A Delsarte–Yudin test of the axes through an extended cyclic code of length 14 and dimension 7 over GF(3) as a ground state of exp(−2r²) on ℝP²⁷

N = 2187 undirected axes in ℝ²⁸ act as classical particles. Two at an angle θ have the distance r = sin θ. The energy E sums exp(−2r²) over all 2390391 pairs, and E₀ is its minimum. The candidate is the axes through the sequences of length 13 over GF(3) that obey the linear recurrence with characteristic polynomial z⁷ + z⁵ + z⁴ + 2z³ + 2z² + 2, each followed by its sum, with each symbol replaced by a vertex of an equilateral triangle centred at 0 and the whole vector normalized.

Bounds are rounded outwards (lower ones down, upper ones up). Unlike other decimals, differences from a bound (also as percentages) use its printed value.

Words that differ in w places have the inner product 1 − (3/28)w. The code is linear, and listing it gives each word's partners as 182 at w = 6, 156 at w = 7, 364 at w = 8, 364 at w = 9, 546 at w = 10, 364 at w = 11, 182 at w = 12, 28 at w = 14. For axes these inner products are squared.

With t = cos²θ, a pair has f(t) = exp(2t − 2). The zonal polynomials of ℝP²⁷ are P₁ = (28t − 1)/27, P₂ = (320t² − 60t + 1)/261, P₃ = (13056t³ − 5440t² + 480t − 5)/8091, … Decimals are calculated from unrounded values, and then rounded.
t | partners n | f | P₁ | P₂ | P₃
1/784 | 364 | 0.135680967 | −1/28 | 17/4802 | −0.00054339
1/196 | 546 | 0.136723325 | −2/63 | 562/208887 | −0.00033258
1/49 | 364 | 0.140973454 | −1/63 | −73/208887 | 0.00032643
25/784 | 364 | 0.144247531 | −1/252 | −941/417774 | 0.00064243
1/16 | 156 | 0.153354967 | 1/36 | −1/174 | 37/43152
4/49 | 182 | 0.159336861 | 1/21 | −471/69629 | 0.00062223
25/196 | 182 | 0.174662811 | 2/21 | −386/69629 | −0.00064108
1/4 | 28 | 0.22313016 | 2/9 | 2/87 | −7/2697
So E/N = ½ Σ n f = 159.409103. The candidate's structure factors S_k = 1 + Σ n P_k are S₁ = 0, S₂ = 3159/9947, S₃ = 1.0309, so it's a 1-design. Any configuration's S_k are sums of squares, and for h = Σ c_k P_k,
2E/N = 2187c₀ − h(1) + Σ n (f − h) + Σ_(k≥1) c_k S_k.
A bound needs h ≤ f and c₁, c₂, … ≥ 0.

In an ideal 2-design, the 2186 partners would have Σt = 2159/28, Σt² = 1907/280. Radau quadrature puts them at 0 and the root of 21590t − 1907, that is at 0, 0.0883, with weights 1313.04, 872.96. Let h touch f nearby. The divided differences of f at 0, 1/10, 1/10 are
order 0: 0.135335283, 0.165298888, 0.165298888
order 1: 0.29963605, 0.330597776
order 2: 0.309617266
Newton's products expand as
t = 1/28 + (27/28) P₁
t(t − 1/10) = (27/320) P₁ + (261/320) P₂
So h = 0.146036571 + 0.315058719 P₁ + 0.252531583 P₂. The slack f − h = t(t − 1/10)² f⁽³⁾(ξ)/6 is nonnegative, like every derivative of f. Hence E₀/N ≥ (2187c₀ − h(1))/2 ≈ (2187 × 0.146036571 − 0.71362687)/2, and
159.3341 ≤ E₀/N ≤ 159.4092.

These bounds differ by 0.0751, which is 29% of the 0.257 saved over random positions. Of the slack, 0.6% comes from t = 1/784, 3.4% from t = 1/196, 6.3% from t = 1/49, 7.3% from t = 25/784, 1.9% from t = 1/16, 0.7% from t = 4/49, 2.5% from t = 25/196, 23.8% from t = 1/4 and 53.5% from S₂.

Lower degrees give 158.73 (degree 1, contacts at 0.035).